Lower bounds from smaller clusters, for charges (+2, −1, −1, −1) of masses (∞, 1, 1, 1)

Four point charges move in continuous three-dimensional space, with H = Σ pᵢ²/2mᵢ + Σᵢ<ⱼ qᵢqⱼ/rᵢⱼ and ħ = 1. Particles 1 to 4 have charges +2, −1, −1, −1 and masses ∞, 1, 1, 1. E is the bottom of the spectrum. No exclusion principle is imposed, as if identical particles were bosons or all had different internal states. Labels such as 12 name groups of particles. Bound E by splitting H.

Bounds are rounded outwards (lower ones down, upper ones up). Gaps, and percentages of them, come from the printed numbers.

If H is split into pieces, E is at least the sum of their ground energies. An attraction −g/r with kinetic energy νk²/2, where the momentum k is conjugate to the separation, has the ground energy −g²/(2ν). An isolated pair has ν = 1/mᵢ + 1/mⱼ:
attracting pairs | g | ν | energy alone
12, 13, 14 | 2 | 1 | −2

Drop the repulsions (23, 24, 34) and divide each particle's kinetic energy equally among its attractions. Rounded down, the pairs get ν₁₂ = ν₁₃ = ν₁₄ = 1, so E ≥ −½[3 × 4/1] = −6.000. Letting each k mix in the other particles' momenta was found to gain under 2%.

A triple can also keep part of a repulsion. Each takes a positive part of the kinetic form, which fixes its three ν (rounded here, with their shares of the isolated values; the rest of each is spent in triples that lack that pair). Its energy is at least inf (hφ)/φ for its Hamiltonian h and any φ > 0 (Barta). Here log φ is a polynomial of 255 terms in compactified distances, and Bernstein expansions verify the infimum. With optimized shares:
123 (and likewise 124, 134): potential −1/r₁₂ − 1/r₁₃ + 1/r₂₃, with ν₁₂ = 0.4989 (50%), ν₁₃ = 0.4989 (50%), ν₂₃ = 0.8992 (45%). Its pair 12 alone would have −1.002, and the triple is above −1.0581.
So E ≥ −3 × 1.0581 ≥ −3.175.

From above, 200 correlated Gaussians give E ≤ −3.051, in ball arithmetic. Relative to that energy:
pieces | E ≥ | gap | seconds
pairs, equal shares | −6.000 | 97% | –
triples | −3.175 | 4.1% | 23
Thus −3.175 ≤ E ≤ −3.051, from the row for triples. Triples close 96% of the gap that pairs leave.

The rest is uncertified. The triples' own trial energies add up to −3.156, so up to about 15% of their gap comes from bounding them, and the rest from the splitting. With the repulsions dropped, the best triples would give about −6.00. In the Gaussian state the repulsion is 2.12 (23, 24, 34), or 72% of the pairs' gap of 2.949.

The relaxations' optimal ⟨1/r⟩, beside the Gaussian state's:
pairs | coupling | triples' optimum | Gaussians
12, 13, 14 | −2 | 1.4 | 1.37
23, 24, 34 | +1 | 0.61 | 0.708